Raising a lower bound with cutting planes, one fixed square at a time: 6 electrons in 5 orbitals of 2-azabutadiene

2-azabutadiene (C₃H₅N, SMILES C=CN=C, with its heavy atoms numbered from the left). Bond lengths in Å: C1–C2 1.33; N–C4 1.25. We keep 6 electrons in 5 delocalized RHF/6-31G orbitals, named by their main parts, and freeze the other 24. Filled in the mean field: 1 = sp(N) − π(C1–C2), 2 = sp(N) + π(N–C4), 3 = π(N–C4) − π(C1–C2). Empty: 4 = π*(N–C4) − π*(C1–C2), 5 = π*(N–C4) + π*(C1–C2).

Let a_p and b_p remove an up and a down electron from orbital p, and E_pq = a_p†a_q + b_p†b_q. Then H = Σ h_pq E_pq + ½ Σ (pq|rs) (E_pq E_rs − δ_qr E_ps) is defined by these rounded integrals, with h_pq = h_qp and (pq|rs) = (qp|rs) = (rs|pq). Any others are set to zero. That can drop small repulsion integrals, apart from their mean field, which we add to h. With that and the rounding, this H is only a model of the active space. Energies are in millihartree.
h11 = −2554, h22 = −2369, h33 = −1840, h44 = −1789, h55 = −1746, h12 = −110, h13 = 225, h14 = 74, h15 = 102, h23 = −39, h24 = −314, h25 = −193, h34 = 53, h35 = −229, h45 = −215
(11|11) = 583, (11|22) = 453, (11|33) = 325, (11|44) = 366, (11|55) = 389, (22|22) = 489, (22|33) = 287, (22|44) = 390, (22|55) = 361, (33|33) = 373, (33|44) = 326, (33|55) = 364, (44|44) = 382, (44|55) = 368, (55|55) = 407
(12|12) = 47, (13|13) = 77, (14|14) = 27, (15|15) = 49, (23|23) = 30, (24|24) = 94, (25|25) = 47, (34|34) = 62, (35|35) = 81, (45|45) = 125
(11|12) = 62, (11|13) = −108, (11|14) = −21, (11|15) = −57, (11|24) = 105, (11|25) = 58, (11|34) = −15, (11|35) = 87, (11|45) = 66, (22|12) = 44, (22|13) = −78, (22|14) = 8, (22|15) = −21, (22|23) = 37, (22|24) = 61, (22|25) = 44, (22|34) = −39, (22|35) = 44, (22|45) = 109, (33|12) = −11, (33|13) = 31, (33|14) = −11, (33|23) = −27, (33|24) = 20, (33|25) = 13, (33|34) = 33, (33|35) = 4, (33|45) = −59, (44|12) = 3, (44|13) = −21, (44|15) = −7, (44|23) = 19, (44|24) = 9, (44|25) = 10, (44|34) = −15, (44|35) = 10, (44|45) = 41, (55|12) = −4, (55|13) = 3, (55|14) = −23, (55|23) = −10, (55|24) = 45, (55|25) = 21, (55|35) = 45, (55|45) = −16
(12|13) = −30, (12|14) = 18, (12|15) = −5, (12|23) = −7, (12|24) = 32, (12|25) = 19, (12|34) = −4, (12|35) = 6, (12|45) = 19, (13|14) = −3, (13|15) = 42, (13|23) = −25, (13|24) = −21, (13|25) = −20, (13|34) = 15, (13|35) = −17, (13|45) = −76, (14|23) = 2, (14|24) = −13, (14|34) = 5, (14|35) = −32, (14|45) = 11, (15|23) = −9, (15|24) = −9, (15|25) = −22, (15|34) = −26, (15|35) = 11, (15|45) = −29, (23|24) = −19, (23|25) = −6, (23|34) = −20, (23|35) = −2, (23|45) = 52, (24|25) = 56, (24|34) = 11, (24|35) = 50, (24|45) = −3, (25|34) = 26, (25|35) = 8, (25|45) = 8, (34|35) = −39, (34|45) = −43, (35|45) = 11

E₀ is the lowest energy of this finite-basis H for 6 electrons with total spin 0. ⟨H⟩ is linear in the moments γ_pq = ⟨E_pq⟩ and Γ(pq|rs) = ⟨E_pq E_rs⟩ − δ_qr γ_ps, the spin-free one- and two-electron reduced density matrices (RDMs). As H is real, we can take the state to be real, with γ_pq = γ_qp and Γ(pq|rs) = Γ(rs|pq) = Γ(qp|sr). Minimizing ⟨H⟩ over all values of the moments that meet a chosen set of necessary conditions is a semidefinite program, and gives a lower bound (the variational 2-RDM method, or bootstrap).

Our operators are the excitations E_pq, the triplet excitations M_pq = √6 b_p†a_q, the singlet pairs S_pq = b_q a_p + b_p a_q, the triplet pairs T_pq = √6 a_q a_p, the hole pairs S† and T†, and c_p = √2 a_p and c†. The square roots only clear fractions. Averaging a state over all directions of its spin leaves γ and Γ unchanged, so we always do so, for trial states too. Then γ and Γ determine the averages of our operators' products, through ⟨a_p†a_q⟩ = γ_pq/2, ⟨a_p†b_r†b_s a_q⟩ = [2Γ(pq|rs) + Γ(ps|rq)]/6 and ⟨a_p†a_r†a_s a_q⟩ = [Γ(pq|rs) − Γ(ps|rq)]/6, and the same with a and b exchanged.

The N-representability conditions that we impose are:
- Sum rules, two for the number of electrons and one for the total spin: Σ γ_pp = 6, Σ_r Γ(pq|rr) = 5γ_pq and Σ_r Γ(pr|rq) = −γ_pq.
- The square O†O has ⟨O†O⟩ ≥ 0 for every real combination O of the operators in a chosen basis, so that their moment matrix ⟨A†B⟩ is positive semidefinite. It has a block for each type of operator, and the constant 1 counts as type E. Complete blocks give the P (S, T), Q (S†, T†) and G (E, M) conditions.

For a cubic operator O, the three-body terms cancel in the anticommutator {O†, O} = O†O + OO†, which we take as its square. So ⟨{O†, O}⟩ ≥ 0 is one more condition on the same moments (Erdahl). Cubic operators in the basis get blocks of their own, with entries ⟨{A†, B}⟩. The blocks Ec and Ma hold the products E_pq c_r (spin 1/2) and M_pq a_r (spin 3/2), and if complete they give the T2 condition. Sc and Ta hold S_pq c_r (spin 1/2) and T_pq a_r (spin 3/2), and give T1. Not all are independent, as S_pq c_r + S_qr c_p + S_rp c_q = 0.

This H is small enough to diagonalize, so we do that first. To make a trial state, we take the main kets of the exact lowest state, and optimize and round their amplitudes. This trial state, which we don't normalize, gives an upper bound. In its kets, pq creates the singlet pair a_p†b_q† + a_q†b_p†, and pp creates a_p†b_p†.
ψ = 1000|11 22 33⟩ − 119|11 33 44⟩ − 117|11 22 44⟩ − 97|11 22 55⟩ − 72|11 33 45⟩ + 66|11 22 45⟩ − 55|11 33 55⟩ + 45|11 23 45⟩ − 45|13 22 45⟩ − 43|22 33 55⟩ + 34|11 44 55⟩ + 28|11 23 44⟩ − 25|12 33 55⟩ − 21|11 24 35⟩ + 21|13 22 55⟩ − 19|22 33 44⟩ − 17|12 33 44⟩ − 14|11 24 33⟩ + 10|12 44 55⟩ + 10|22 44 55⟩ − 9|15 22 34⟩ + 8|11 24 55⟩ − 8|13 44 55⟩ + 7|11 22 35⟩ − 7|11 35 44⟩ + 7|13 22 44⟩ + 6|15 24 33⟩ − 5|11 22 34⟩ − 4|12 33 45⟩ + 4|33 44 55⟩ + 3|11 23 55⟩ − 2|13 24 55⟩ + 2|15 23 44⟩ − 2|22 33 45⟩ + 2|22 34 55⟩ − 2|23 44 55⟩ − 2|24 33 55⟩
Its energy is U ≈ −8191.370, and its correlation energy, counted from its first ket, is 62. The orbitals hold 1.99, 1.93, 1.92, 0.10 and 0.07 electrons, each rounded separately. By the gap we mean U minus the lower bound, and by a gain or loss a rise or fall of the lower bound. We also use E₀ to judge our progress and decide when to stop.

We start with every linear and quadratic operator in the basis. The bound is then −8193.060.

Instead of enlarging the basis, we now add cutting planes: single conditions ⟨{O†, O}⟩ ≥ 0, in which O has up to 5 terms with fixed coefficients. The most violated cut on a few operators is the lowest eigenvector of their moment matrix at the minimizer. We also try 1 − θ times that matrix plus θ times the trial state's, which favours an O that nearly annihilates ψ. The eigenvectors are scaled and rounded to integers.

If the square averages to −v at the minimizer and to s in ψ, then moving the minimizer a fraction v/(v + s) of the way to ψ satisfies the cut. So its gain has the ceiling gap × v/(v + s). At each step we search the cubic operators for small sets that give a violated cut, and shortlist up to ten by cheap estimates that use ψ. We make their cuts for θ = 0, 0.5, 0.8 and 0.95, and discard any that the minimizer satisfies. We try the rest by solving again, and keep the best. Those that we show or work through are picked afterwards: the winner, and a random sample that favours cuts from the same set. Choices are made before rounding, and ties or very near ties are broken arbitrarily. Gains, losses and computed bounds follow from the rounded gaps, so a very small gain or loss shows as zero. Moments, matrix entries, weights and other diagnostics are each rounded from unrounded values, so they can disagree in the last digits, or show as zero when small. Numbers are computed in floating point unless they are called proved. Proved bounds are rounded outwards, and the windows between them come from the printed numbers, as do percentages. By the minimizer we mean the optimal moments, taken near their analytic centre if they aren't unique.

The dual solution is a certificate: it writes ⟨H⟩ as the bound plus nonnegative terms, such as weighted squares. A term's slack is its value in ψ, so the slacks add up to the gap and show where the bound, or ψ, falls short. In a tight certificate, an operator's square can therefore have a large weight only if the operator nearly annihilates ψ. A certificate's split into squares isn't unique, so squares that we quote in different places can come from different splits.

Step 1. The gap is 1.690. We try 25 cuts, and show 7.
Slack in each block or other part of the certificate, leaving out any that rounds to zero: E 0.91, M 0.24, S 0.08, S† 0.22, T† 0.24.
Terms with most slack, taking at most one from each block: the square of E24 + 0.64 E25 + 0.46 E35 + 0.73 + … with weight 117 has 0.30; the square of T24† + 0.81 T25† + 0.55 T34† − 0.32 T15† + … with weight 37 has 0.16; the square of M15 − 0.75 M34 + 0.69 M35 − 0.34 M14 + … with weight 21 has 0.12.
The minimizer has Γ(55|55) = 0.043 (0.033 in ψ) and Γ(44|55) = 0.057 (0.043 in ψ). For A = M54a5, B = M44a5, C = M32a5 and D = M31a5,
⟨{A†, A}⟩ = 3γ55 − Γ(44|55) − 2Γ(45|54) − 3Γ(55|55) = 0.005506
⟨{A†, B}⟩ = 3γ45 − 3Γ(44|45) − 3Γ(45|55) = 0.00202, ⟨{B†, B}⟩ = 3γ44 − 3Γ(44|44) − Γ(44|55) − 2Γ(45|54) = 0.00968
⟨{A†, C}⟩ = −Γ(23|54) − 2Γ(24|53) = −0.03913, ⟨{B†, C}⟩ = −Γ(23|44) − 2Γ(24|43) = 0.0245, ⟨{C†, C}⟩ = 3γ33 − 2Γ(22|33) + Γ(22|55) − Γ(23|32) − Γ(25|52) − 2Γ(33|55) − Γ(35|53) = 0.1799
⟨{A†, D}⟩ = −Γ(13|54) − 2Γ(14|53) = 0.0112, ⟨{B†, D}⟩ = −Γ(13|44) − 2Γ(14|43) = −0.0088, ⟨{C†, D}⟩ = −2Γ(12|33) + Γ(12|55) − Γ(13|32) − Γ(15|52) = 0.0115, ⟨{D†, D}⟩ = 3γ33 − 2Γ(11|33) + Γ(11|55) − Γ(13|31) − Γ(15|51) − 2Γ(33|55) − Γ(35|53) = 0.097
In ψ, these entries are 0.0067; −0.0002, 0.0078; −0.0243, 0.015, 0.197; 0.0075, −0.0053, −0.0036, 0.098.
θ | O | ⟨{O†, O}⟩ | in ψ | ceiling | gain
0 | 6A − 3B + 2C − D | −0.44 | 0.33 | 0.97 | 0.086
0.5 | 8A − 4B + 2C − D | −0.75 | 0.29 | 1.22 | 0.108
0.8 | 9A − 5B + 2C − D | −0.91 | 0.29 | 1.28 | 0.101
0.95 | 11A − 5B + 2C − D | −1.1 | 0.34 | 1.29 | 0.084
0.95 | 13 M54a5 + 4 M22a4 + 3 M11a4 + M32a5 | −1.4 | 0.34 | 1.36 | 0.054
0.8 | 4 M54a5 − M33a4 | −0.050 | 0.024 | 1.14 | 0.023
0 | 9 S34c2 + 4 S44c3 − 3 S24c3 + 3 S25c4 − 3 S55c3 | −1.1 | 1.4 | 0.74 | 0.034
We keep the square of 8 M54a5 − 4 M44a5 + 2 M32a5 − M31a5. Since M31a5 takes an electron from the nearly empty orbital 5, and its adjoint puts an electron into the nearly full sp(N) − π(C1–C2), both nearly annihilate ψ, and its square averages to only 0.10 there.

Step 2. The gap is 1.582. We try 20 cuts, and show 8.
The minimizer has Γ(35|53) = −0.017 (−0.021 in ψ; coefficient 81 in ⟨H⟩, counting every term with this moment) and Γ(44|44) = 0.068 (0.059 in ψ). For A = M33a5, B = M44a5, C = M31a4 and D = M32a4,
⟨{A†, A}⟩ = 3γ33 − 3Γ(33|33) − Γ(33|55) − 2Γ(35|53) = 0.0242
⟨{A†, B}⟩ = −Γ(33|44) − 2Γ(34|43) = 0.0193, ⟨{B†, B}⟩ = 3γ44 − 3Γ(44|44) − Γ(44|55) − 2Γ(45|54) = 0.0107
⟨{A†, C}⟩ = Γ(13|45) − Γ(15|43) = 0.048, ⟨{B†, C}⟩ = Γ(13|45) + 2Γ(15|43) = 0.012, ⟨{C†, C}⟩ = 3γ33 − 2Γ(11|33) + Γ(11|44) − Γ(13|31) − Γ(14|41) − 2Γ(33|44) − Γ(34|43) = 0.17
⟨{A†, D}⟩ = Γ(23|45) − Γ(25|43) = −0.052, ⟨{B†, D}⟩ = Γ(23|45) + 2Γ(25|43) = −0.0294, ⟨{C†, D}⟩ = −2Γ(12|33) + Γ(12|44) − Γ(13|32) − Γ(14|42) = 0.005, ⟨{D†, D}⟩ = 3γ33 − 2Γ(22|33) + Γ(22|44) − Γ(23|32) − Γ(24|42) − 2Γ(33|44) − Γ(34|43) = 0.17
In ψ, these entries are 0.0443; 0.01382, 0.0078; 0.047, 0.010, 0.15; −0.0575, −0.0209, 0.000, 0.16.
θ | O | ⟨{O†, O}⟩ | in ψ | ceiling | gain
0 | 4A − 2B − C + D | −0.18 | 0.12 | 0.95 | 0.045
0.5 | 4A − 3B − C + D | −0.20 | 0.11 | 1.02 | 0.036
0.8 | 6B − 5A + C − D | −0.34 | 0.19 | 1.01 | 0.019
0.95 | 8B − 5A + C − D | −0.26 | 0.26 | 0.79 | 0.006
0.95 | 5 M11a4 + 3 M22a4 − 2 M13a5 + M23a5 | −0.069 | 0.13 | 0.55 | 0.015
0 | 7 M33a5 − 2 M31a4 + 2 M32a4 | −0.29 | 0.48 | 0.60 | 0.023
0.5 | 7 M44a5 − 3 M33a5 − 2 M41a5 + M42a5 − M51a4 | −0.39 | 0.20 | 1.05 | 0.027
0.8 | 3 S34c5 + S34c2 + S44c3 | −0.046 | 0.049 | 0.77 | 0.017
We keep the square of 4 M33a5 − 2 M44a5 − M31a4 + M32a4.

Step 3. The gap is 1.537. We try 13 cuts, and show 5.
The minimizer has Γ(11|44) = 0.1855 (0.1822 in ψ) and Γ(11|12) = 0.0152 (0.0170 in ψ; coefficient 124 in ⟨H⟩). For A = M11a4, B = M13a5, C = M12a4 and D = M13a4,
⟨{A†, A}⟩ = 3γ11 − 3Γ(11|11) − Γ(11|44) − 2Γ(14|41) = 0.0193
⟨{A†, B}⟩ = Γ(13|45) − Γ(15|43) = 0.0488, ⟨{B†, B}⟩ = 3γ11 − 2Γ(11|33) − 2Γ(11|55) − Γ(13|31) − Γ(15|51) + Γ(33|55) − Γ(35|53) = 0.1343
⟨{A†, C}⟩ = −3Γ(11|12) + Γ(12|44) − Γ(14|42) = −0.0129, ⟨{B†, C}⟩ = Γ(23|45) − Γ(25|43) = −0.0519, ⟨{C†, C}⟩ = 3γ11 − 2Γ(11|22) − 2Γ(11|44) − Γ(12|21) − Γ(14|41) + Γ(22|44) − Γ(24|42) = 0.060
⟨{A†, D}⟩ = −3Γ(11|13) + Γ(13|44) − Γ(14|43) = 0.0144, ⟨{B†, D}⟩ = −2Γ(11|45) − Γ(14|51) + Γ(33|45) − Γ(34|53) = 0.0661, ⟨{C†, D}⟩ = −2Γ(11|23) − Γ(12|31) + Γ(23|44) − Γ(24|43) = 0.014, ⟨{D†, D}⟩ = 3γ11 − 2Γ(11|33) − 2Γ(11|44) − Γ(13|31) − Γ(14|41) + Γ(33|44) − Γ(34|43) = 0.094
In ψ, these entries are 0.0241; 0.0470, 0.1289; −0.0176, −0.0575, 0.0665; 0.0197, 0.0695, 0.011, 0.105.
θ | O | ⟨{O†, O}⟩ | in ψ | ceiling | gain
0 | 7A − 5B − 3C + 3D | −0.37 | 0.22 | 0.96 | 0.075
0.5 | 7A − 6B − 4C + 3D | −0.39 | 0.17 | 1.07 | 0.063
0 | 7 M11a4 − 7 M13a5 − 5 M12a4 + 4 M13a4 − 2 M31a5 | −0.74 | 0.48 | 0.93 | 0.111
0.5 | 14 M54a5 + 4 M53a4 + 3 M43a5 − 2 M23a5 | −0.20 | 1.0 | 0.256 | 0.001
0 | 12 S34c2 − 4 S24c3 + 4 S44c3 − 3 S55c3 − S22c4 | −0.26 | 1.7 | 0.204 | 0.001
We keep the square of 7 M11a4 − 7 M13a5 − 5 M12a4 + 4 M13a4 − 2 M31a5. Since M13a4 puts an electron into the nearly full sp(N) − π(C1–C2), and its adjoint puts an electron into the nearly full π(N–C4) − π(C1–C2), both nearly annihilate ψ, and its square averages to only 0.10 there.

Step 4. The gap is 1.426. We try 13 cuts, and show 7.
The minimizer has Γ(22|44) = 0.103 (0.099 in ψ) and Γ(23|44) = −0.0293 (−0.0265 in ψ; coefficient 38 in ⟨H⟩). For A = M22a4, B = M22a5, C = M23a4, D = M12a4 and F = M21a4,
⟨{A†, A}⟩ = 3γ22 − 3Γ(22|22) − Γ(22|44) − 2Γ(24|42) = 0.02366
⟨{A†, B}⟩ = −Γ(22|45) − 2Γ(24|52) = 0.00365, ⟨{B†, B}⟩ = 3γ22 − 3Γ(22|22) − Γ(22|55) − 2Γ(25|52) = 0.0601
⟨{A†, C}⟩ = −3Γ(22|23) + Γ(23|44) − Γ(24|43) = −0.04948, ⟨{B†, C}⟩ = Γ(23|54) − Γ(24|53) = −0.06827, ⟨{C†, C}⟩ = 3γ22 − 2Γ(22|33) − 2Γ(22|44) − Γ(23|32) − Γ(24|42) + Γ(33|44) − Γ(34|43) = 0.1847
⟨{A†, D}⟩ = 3γ12 − 3Γ(12|22) − 2Γ(12|44) − Γ(14|42) = 0.0017, ⟨{B†, D}⟩ = −2Γ(12|54) − Γ(14|52) = −0.0076, ⟨{C†, D}⟩ = −3Γ(12|32) = 0.0254, ⟨{D†, D}⟩ = 3γ11 − 2Γ(11|22) − 2Γ(11|44) − Γ(12|21) − Γ(14|41) + Γ(22|44) − Γ(24|42) = 0.062
⟨{A†, F}⟩ = −3Γ(12|22) + Γ(12|44) − Γ(14|42) = −0.00134, ⟨{B†, F}⟩ = Γ(12|45) − Γ(15|42) = 0.0220, ⟨{C†, F}⟩ = −Γ(12|23) − 2Γ(13|22) + Γ(13|44) − Γ(14|43) = 0.0260, ⟨{D†, F}⟩ = −3Γ(12|12) = −0.0305, ⟨{F†, F}⟩ = 3γ22 − 2Γ(11|22) + Γ(11|44) − Γ(12|21) − Γ(14|41) − 2Γ(22|44) − Γ(24|42) = 0.150
In ψ, these entries are 0.0325; 0.0026, 0.0606; −0.0533, −0.0718, 0.1986; −0.0011, −0.0091, 0.0216, 0.066; 0.0002, 0.0170, 0.0307, −0.029, 0.149.
θ | O | ⟨{O†, O}⟩ | in ψ | ceiling | gain
0 | 13A + 8B + 7C − 4D − 3F | −0.54 | 1.0 | 0.50 | 0.014
0.5 | 9A + 6B + 5C − 2D − 2F | −0.24 | 0.38 | 0.55 | 0.013
0.8 | 8A + 6B + 5C − 2D − 2F | −0.19 | 0.33 | 0.52 | 0.011
0 | 8 M44a5 − 7 M22a4 − 5 M22a3 − 4 M23a4 | −0.082 | 0.88 | 0.122 | 0.001
0.8 | 8 S34c2 − 6 S23c4 − 6 S23c5 − 5 S33c4 + 3 S13c5 | −0.042 | 0.88 | 0.065 | 0.000
0 | 12 S34c2 + 4 S44c3 − 3 S24c3 − 3 S55c3 − S22c4 | −0.20 | 1.7 | 0.150 | 0.001
0 | 9 S34c2 − 5 S23c4 + 5 S35c2 − 4 S33c4 − 3 S35c1 | −0.26 | 0.83 | 0.34 | 0.004
We keep the square of 13 M22a4 + 8 M22a5 + 7 M23a4 − 4 M12a4 − 3 M21a4.

Step 5. The gap is 1.412. We try 13 cuts, and show 5.
The minimizer has Γ(44|44) = 0.067 (0.059 in ψ) and Γ(23|42) = 0.013 (0.006 in ψ; coefficient −38 in ⟨H⟩). For A = M44a5, B = M22a4, C = M22a3, D = M23a4 and F = M13a4,
⟨{A†, A}⟩ = 3γ44 − 3Γ(44|44) − Γ(44|55) − 2Γ(45|54) = 0.01176
⟨{A†, B}⟩ = Γ(22|45) + 2Γ(24|52) = −0.00389, ⟨{B†, B}⟩ = 3γ22 − 3Γ(22|22) − Γ(22|44) − 2Γ(24|42) = 0.0257
⟨{A†, C}⟩ = 0, ⟨{B†, C}⟩ = −Γ(22|34) − 2Γ(23|42) = −0.0011, ⟨{C†, C}⟩ = 3γ22 − 3Γ(22|22) − Γ(22|33) − 2Γ(23|32) = 0.0162
⟨{A†, D}⟩ = Γ(23|54) + 2Γ(24|53) = 0.03456, ⟨{B†, D}⟩ = −3Γ(22|23) + Γ(23|44) − Γ(24|43) = −0.0495, ⟨{C†, D}⟩ = 3Γ(22|24) + Γ(23|34) − Γ(24|33) = −0.0191, ⟨{D†, D}⟩ = 3γ22 − 2Γ(22|33) − 2Γ(22|44) − Γ(23|32) − Γ(24|42) + Γ(33|44) − Γ(34|43) = 0.1846
⟨{A†, F}⟩ = Γ(13|54) + 2Γ(14|53) = −0.0090, ⟨{B†, F}⟩ = −2Γ(12|23) − Γ(13|22) = 0.0046, ⟨{C†, F}⟩ = 2Γ(12|24) + Γ(14|22) = 0.0010, ⟨{D†, F}⟩ = 3γ12 − 2Γ(12|33) − 2Γ(12|44) − Γ(13|32) − Γ(14|42) = 0.0028, ⟨{F†, F}⟩ = 3γ11 − 2Γ(11|33) − 2Γ(11|44) − Γ(13|31) − Γ(14|41) + Γ(33|44) − Γ(34|43) = 0.093
In ψ, these entries are 0.00781; −0.00261, 0.0325; 0, 0.0022, 0.0128; 0.0243, −0.05335, −0.0153, 0.1986; −0.0075, 0.0071, 0.0023, −0.0011, 0.105.
θ | O | ⟨{O†, O}⟩ | in ψ | ceiling | gain
0 | 7A − 5B − 4C − 3D + F | −0.13 | 0.39 | 0.35 | 0.005
0.5 | 9A − 4C − 4B − 3D + F | −0.11 | 0.34 | 0.35 | 0.002
0 | 12 M32a3 + 7 M11a2 − 6 M31a2 − 5 M21a3 − 3 M53a4 | −0.78 | 0.84 | 0.68 | 0.011
0.5 | 11 M44a5 − 5 M33a5 + 4 M53a5 − 3 M53a4 − M33a4 | −0.31 | 0.52 | 0.53 | 0.003
0 | 10 S34c2 − 3 S24c3 + 3 S44c3 − 2 S55c3 − S22c4 | −0.24 | 1.2 | 0.235 | 0.004
We keep the square of 12 M32a3 + 7 M11a2 − 6 M31a2 − 5 M21a3 − 3 M53a4.

Step 6. The gap is 1.401. We try 20 cuts, and show 8.
The minimizer has Γ(55|55) = 0.040 (0.033 in ψ) and Γ(44|55) = 0.054 (0.043 in ψ). For A = M54a5, B = M44a5, C = M32a5, D = M31a5 and F = M42a4,
⟨{A†, A}⟩ = 3γ55 − Γ(44|55) − 2Γ(45|54) − 3Γ(55|55) = 0.01068
⟨{A†, B}⟩ = 3γ45 − 3Γ(44|45) − 3Γ(45|55) = 0.00073, ⟨{B†, B}⟩ = 3γ44 − 3Γ(44|44) − Γ(44|55) − 2Γ(45|54) = 0.01116
⟨{A†, C}⟩ = −Γ(23|54) − 2Γ(24|53) = −0.03430, ⟨{B†, C}⟩ = −Γ(23|44) − 2Γ(24|43) = 0.02033, ⟨{C†, C}⟩ = 3γ33 − 2Γ(22|33) + Γ(22|55) − Γ(23|32) − Γ(25|52) − 2Γ(33|55) − Γ(35|53) = 0.184
⟨{A†, D}⟩ = −Γ(13|54) − 2Γ(14|53) = 0.0093, ⟨{B†, D}⟩ = −Γ(13|44) − 2Γ(14|43) = −0.00754, ⟨{C†, D}⟩ = −2Γ(12|33) + Γ(12|55) − Γ(13|32) − Γ(15|52) = 0.0030, ⟨{D†, D}⟩ = 3γ33 − 2Γ(11|33) + Γ(11|55) − Γ(13|31) − Γ(15|51) − 2Γ(33|55) − Γ(35|53) = 0.093
⟨{A†, F}⟩ = Γ(24|55) + 2Γ(25|54) = −0.0035, ⟨{B†, F}⟩ = 2Γ(24|45) + Γ(25|44) = 0.0100, ⟨{C†, F}⟩ = −2Γ(34|45) − Γ(35|44) = −0.0048, ⟨{D†, F}⟩ = 0, ⟨{F†, F}⟩ = 3γ44 − Γ(22|44) − 2Γ(24|42) − 3Γ(44|44) = 0.074
In ψ, these entries are 0.00673; −0.00017, 0.00781; −0.02429, 0.0149, 0.1967; 0.0075, −0.0053, −0.0036, 0.098; −0.0030, 0.0112, −0.0036, 0, 0.094.
θ | O | ⟨{O†, O}⟩ | in ψ | ceiling | gain
0 | 7A − 5B + 2C − D + F | −0.10 | 0.23 | 0.42 | 0.012
0.5 | 9A − 6B + 2C − D + F | −0.10 | 0.20 | 0.47 | 0.008
0.8 | 15A − 11B + 3C − 2D + 2F | −0.23 | 0.53 | 0.42 | 0.004
0.95 | 16A − 11B + 3C − 2D + 2F | −0.17 | 0.55 | 0.33 | 0.002
0.5 | 11 M44a5 + 4 M53a5 − 3 M33a5 − 3 M53a4 − M23a4 | −0.53 | 0.37 | 0.83 | 0.009
0 | 7 M44a5 − 4 M33a5 + 4 M53a5 − 3 M53a4 | −0.26 | 0.55 | 0.45 | 0.006
0.5 | 11 S34c2 − 3 S24c3 + 3 S44c3 − 2 S55c3 − S22c4 | −0.45 | 1.3 | 0.36 | 0.007
0.8 | 9 S34c2 − 2 S24c3 + 2 S44c3 − S55c3 | −0.12 | 0.78 | 0.187 | 0.002
We keep the square of 7 M54a5 − 5 M44a5 + 2 M32a5 − M31a5 + M42a4.

With 6 cuts, the bound is −8192.759 and the gap is 1.389. We stop here, because our limited search finds no candidate that gains much, though a wider one might. These are the cuts' weights in the final certificate, and what each is now worth:
step | gain when added | weight now | loss if removed now
1 | 0.108 | 0 | 0.000
2 | 0.045 | 0.011 | 0.000
3 | 0.111 | 0.29 | 0.138
4 | 0.014 | 0.055 | 0.018
5 | 0.011 | 0.028 | 0.011
6 | 0.012 | 0.16 | 0.012
Putting the cuts' terms into the basis instead (21 more operators), so that the solver can choose the coefficients, leaves a gap of 1.194.

Completing every cubic block would leave a gap of 0.042.

The sum-of-squares certificate for the conditions that we chose, rounded to rational numbers and verified in exact arithmetic, proves E₀ ≥ −8192.759.

With the trial state, we have proved −8192.759 ≤ E₀ ≤ −8191.369, a window of 1.390, or 2.2% of ψ's correlation energy. Our earlier diagonalization gave E₀ ≈ −8191.407, so the lower bound is off by 1.352 and the upper by 0.038.